Torsional levels of hydroxylamine

Let φ be the (lone pair)–N–O–H dihedral angle of hydroxylamine (SMILES NO). In cm⁻¹, on 2π-periodic functions,

H = −(d/dφ)F(d/dφ) + V, F = 30 − 1.3 cos φ,
V = 1487 − 910 cos φ − 673 cos 2φ + 120 cos 3φ − 24 cos 4φ.

V was fitted to CCSD(T)/def2-TZVPP energies along a relaxed scan (rms error 2 cm⁻¹), and F to the inverse reduced moment of inertia; the rounded numbers define H. Let E₀ < E₁ < … be the levels whose states are even in φ. Bound the ground level E₀ and the spacings above it, and find what they prove about the shape of hydroxylamine. All claims are about this model, not about experiment.

Bounds, including derived ones, the tabulated min U and any figure marked "at least", are rounded outwards (lower ones down, upper ones up). Percentages come from the printed numbers.

Between 0° and 180°, V peaks at 115° (2424.3). The well at 0° has V = 0.00 and V″ = 2906.0, so its harmonic quantum is √(2·28.700·2906.0) = 408.42 and its harmonic ground level 204.21. The well at 180° has V = 1580.00 and V″ = 3246.0, so its harmonic quantum is √(2·31.300·3246.0) = 450.78 and its harmonic ground level 1805.39.

For any S(φ), Barta's inequality with exp S gives E₀ ≥ min U, where U = V − (FS′)′ − FS′². A cosine series S makes U a polynomial in cos φ, whose minimum is checked by Sturm's theorem.

S = 6.94 cos φ gives U ≈ 764.55 − 686.15 cos φ + 40.43 cos 2φ + 104.35 cos 3φ − 24.00 cos 4φ, with the minima 198.57 at 16° and 1363 at 180°.

S = 7.5285 cos φ − 0.14317 cos 2φ gives a U with the minima 199.632 at 0° and 199.633 at 27°.

S = 8.2737756 cos φ − 0.4429081 cos 2φ + 0.0509019 cos 3φ gives a U with the minima 199.759322 at 11° and 199.759316 at 36°.

cosines in S | best min U found | distance to the upper bound 199.759944, relative to the zero-point energy 200 | time
1 | 198.5 | 0.63% | 90 ms
2 | 199.63 | 0.065% | 100 ms
3 | 199.75931 | 0.00032% | 200 ms

Excited levels need another argument. Keep cos mφ for m ≤ M. Within the omitted waves H ≥ 28.7m², and only the first 4 of them couple back, so a finite matrix bounds every level from below. That floor passes E₃ only from m ≈ √(1788/28.7) = 7.9. The upper ends are Ritz values, and the results after this table use M = 20. Rows that would repeat the one above are left out.

M | E₀ | E₃ | time
8 | [199.744, 199.783] | [1788.15, 1788.31] | 8 ms
12 | [199.759943, 199.759945] | [1788.268716, 1788.268731] | 10 ms
16 | [199.759943, 199.759944] | [1788.268721, 1788.268722] | 10 ms

In this table Barta's bound with 3 cosines is passed at M = 12. The lowest harmonic level, 204.21, is too high by at least 4.4.

With E₁ in [958.7223, 958.7224], the spacing E₁ − E₀ is 758.96 to 758.97. The same truncation works in the other sector, where the bounds are subtracted before rounding. Among sin mφ, the lowest level is 389.21 to 389.22 above E₀. E₀ is about 2224.5 below the lowest peak, at 115°.

Which levels belong to the well at 180°? A Ritz vector's residual, over the certified distance to the neighbouring levels, bounds the error in any probability (Davis–Kahan), here by 6×10⁻⁷. The weights from 115° to 180°, with its symmetric images, are:

level | energy | weight
E₀ | [199.759943, 199.759944] | ≤ 0.001
E₁ | [958.7223, 958.7224] | ≤ 0.001
E₂ | [1635.7656, 1635.7657] | ≤ 0.001
E₃ | [1788.268721, 1788.268722] | ≥ 0.999

So E₃ is the first of these levels to lie mostly in that range, and it is below the well's rim, 2424.3. That conformer of hydroxylamine is 1588.5 to 1588.6 cm⁻¹ above the ground level. Against the well at 0°, the minima alone would say 1580.00, and the harmonic levels 1601.18.

Gaps and ratios use the printed bounds unless stated. Intermediate decimals and uncertified values are each rounded from full precision.